Energy bounds for the spin-1 XX chain with bonds from the substitution A → AB, B → BBBA

An infinite chain has spins Sₙ of length 1 (ħ = 1). A bond of type A adds SˣₙSˣₙ₊₁ + SʸₙSʸₙ₊₁ to H, and one of type B adds 0.25 (SˣₙSˣₙ₊₁ + SʸₙSʸₙ₊₁). Each site adds 0.5 (Sᶻₙ)². The letters are those of the infinite word that A → AB, B → BBBA generates. Bound the ground-state energy per site, e.

Bounds are rounded outwards (lower ones down, upper ones up). Gaps come from the printed bounds.

The word begins ABBBBABBBABBBABBBAABBBBA. The letter counts transform by [[1, 1], [1, 3]], with leading eigenvalue 2 + √2, so A and B have frequencies (2 − √2)/2 and √2/2. Counting longer words in the substituted ones gives theirs likewise. Share each term equally among the windows of three spins that hold it. H is the sum of the windows' operators, so e is at least the mean of their lowest levels.

bonds | frequency | operator | lowest level
AA | (8 − 5√2)/14 | 0.5 (Sˣ₁Sˣ₂ + Sʸ₁Sʸ₂) + 0.5 (Sˣ₂Sˣ₃ + Sʸ₂Sʸ₃) + (1/6) (Sᶻ₁)² + (1/6) (Sᶻ₂)² + (1/6) (Sᶻ₃)² | −1.0184
AB | (3 − √2)/7 | 0.5 (Sˣ₁Sˣ₂ + Sʸ₁Sʸ₂) + 0.125 (Sˣ₂Sˣ₃ + Sʸ₂Sʸ₃) + (1/6) (Sᶻ₁)² + (1/6) (Sᶻ₂)² + (1/6) (Sᶻ₃)² | −0.6134
BA | (3 − √2)/7 | 0.125 (Sˣ₁Sˣ₂ + Sʸ₁Sʸ₂) + 0.5 (Sˣ₂Sˣ₃ + Sʸ₂Sʸ₃) + (1/6) (Sᶻ₁)² + (1/6) (Sᶻ₂)² + (1/6) (Sᶻ₃)² | −0.6134
BB | (−6 + 9√2)/14 | 0.125 (Sˣ₁Sˣ₂ + Sʸ₁Sʸ₂) + 0.125 (Sˣ₂Sˣ₃ + Sʸ₂Sʸ₃) + (1/6) (Sᶻ₁)² + (1/6) (Sᶻ₂)² + (1/6) (Sᶻ₃)² | −0.1495

So e ≥ −0.4174.

From above, cut the chain into blocks in symmetrized ground states, so that cut bonds average to zero. For example, open blocks have ground energies −1.000 for A, −0.112 for B, −1.953 for AAB, −2.071 for ABA, −1.201 for ABB, −1.182 for BAB and −0.334 for BBB. Optimized cuts give e ≤ −0.255 for blocks of up to 2 spins, −0.327 for 4, −0.336 for 6, −0.341 for 8 and −0.343 for 10. With up to six, the main blocks are ABBBA (25% of the spins), BBABB (23%) and AABBB (17%). After 5 substitutions A and B become blocks of 232 and 560 spins that tile the chain with the frequencies of A and B. On them, matrix-product states of bond dimension 16 have energies of at most −82.09 and −197.21, so the mean energy over the mean length gives e ≤ −0.352.

In the optimized lower bounds below, each window may pass to the next any operator on their common spins, which can beat the shares printed above. A gap is the distance to −0.352, as a fraction of that bound's depth below the infinite-temperature energy of 1/3.

spins | words | equal shares | gap | optimized | gap | time
3 | 4 | −0.4174 | 9.5% | −0.396 | 6.4% | 0.2 s
4 | 7 | −0.398 | 6.7% | −0.373 | 3.1% | 1 s
5 | 10 | −0.388 | 5.3% | −0.364 | 1.8% | 21 s

Hence −0.364 ≤ e ≤ −0.352. The lower bound comes from the optimized windows of five spins in this table, by a separate certificate that is not printed.